A Delsarte–Yudin test of an extended cyclic code of length 32 and dimension 6 over GF(2) as a ground state of −r on S³¹

N = 64 classical particles lie on the unit sphere in ℝ³², and r is the chord between two. The energy E sums −r over all 2016 pairs, and E₀ is its minimum. The candidate is the sequences of length 31 over GF(2) that obey the linear recurrence with characteristic polynomial z⁶ + z⁵ + z⁴ + 1, each followed by its sum, with each symbol replaced by ±1 and the whole vector normalized.

Bounds are rounded outwards (lower ones down, upper ones up).

Words that differ in w places have the inner product 1 − (1/16)w. The code is linear, and listing it gives each word's partners as 62 at w = 16, 1 at w = 32.

With t = x·y = 1 − r²/2, a pair has f(t) = −(2 − 2t)^(1/2). The zonal polynomials of S³¹ are P₁ = t, P₂ = (32t² − 1)/31, P₃ = (34t³ − 3t)/31, P₄ = (408t⁴ − 68t² + 1)/341, … Decimals are calculated from unrounded values, and then rounded.
t | partners n | f | P₂ | P₃ | P₄
−1 | 1 | −2 | 1 | −1 | 1
0 | 62 | −1.41421356 | −1/31 | 0 | 1/341
So E/N = ½ Σ n f = −44.8406204. The candidate's structure factors S_k = 1 + Σ n P_k are S₁ = 0, S₂ = 0, S₃ = 0, S₄ = 24/11, so it's a 3-design. Any configuration's S_k are sums of squares, and for h = Σ c_k P_k,
2E/N = 64c₀ − h(1) + Σ n (f − h) + Σ_(k≥1) c_k S_k.
A bound needs h ≤ f and c₁, c₂, … ≥ 0.

Equality needs h to touch f at each of the candidate's values of t, tangentially except at −1. That takes degree 2, which the design's strength covers. The divided differences of f at −1, 0, 0 are
order 0: −2, −1.41421356, −1.41421356
order 1: 0.585786438, 0.707106781
order 2: 0.121320344
Newton's products expand as
t + 1 = 1 + P₁
(t + 1)t = 1/32 + P₁ + (31/32) P₂
So h = −1.4104223 + 0.707106781 P₁ + 0.117529083 P₂. The slack f − h = (t + 1)t² f⁽³⁾(ξ)/6 is nonnegative, like every derivative of f.

Hence E₀/N ≥ (64c₀ − h(1))/2 ≈ (64 × (−1.4104223) − (−0.58578644))/2. Both slack sums vanish exactly on the candidate, so it is a ground state, and −44.840621 ≤ E₀/N ≤ −44.840620. Newton's products have no negative coefficient on P₁, P₂, …, so the proof works for every f with nonnegative derivatives: the candidate is universally optimal in Cohn and Kumar's sense.

Lower degrees give −44.900 (degree 1, contacts at −0.016).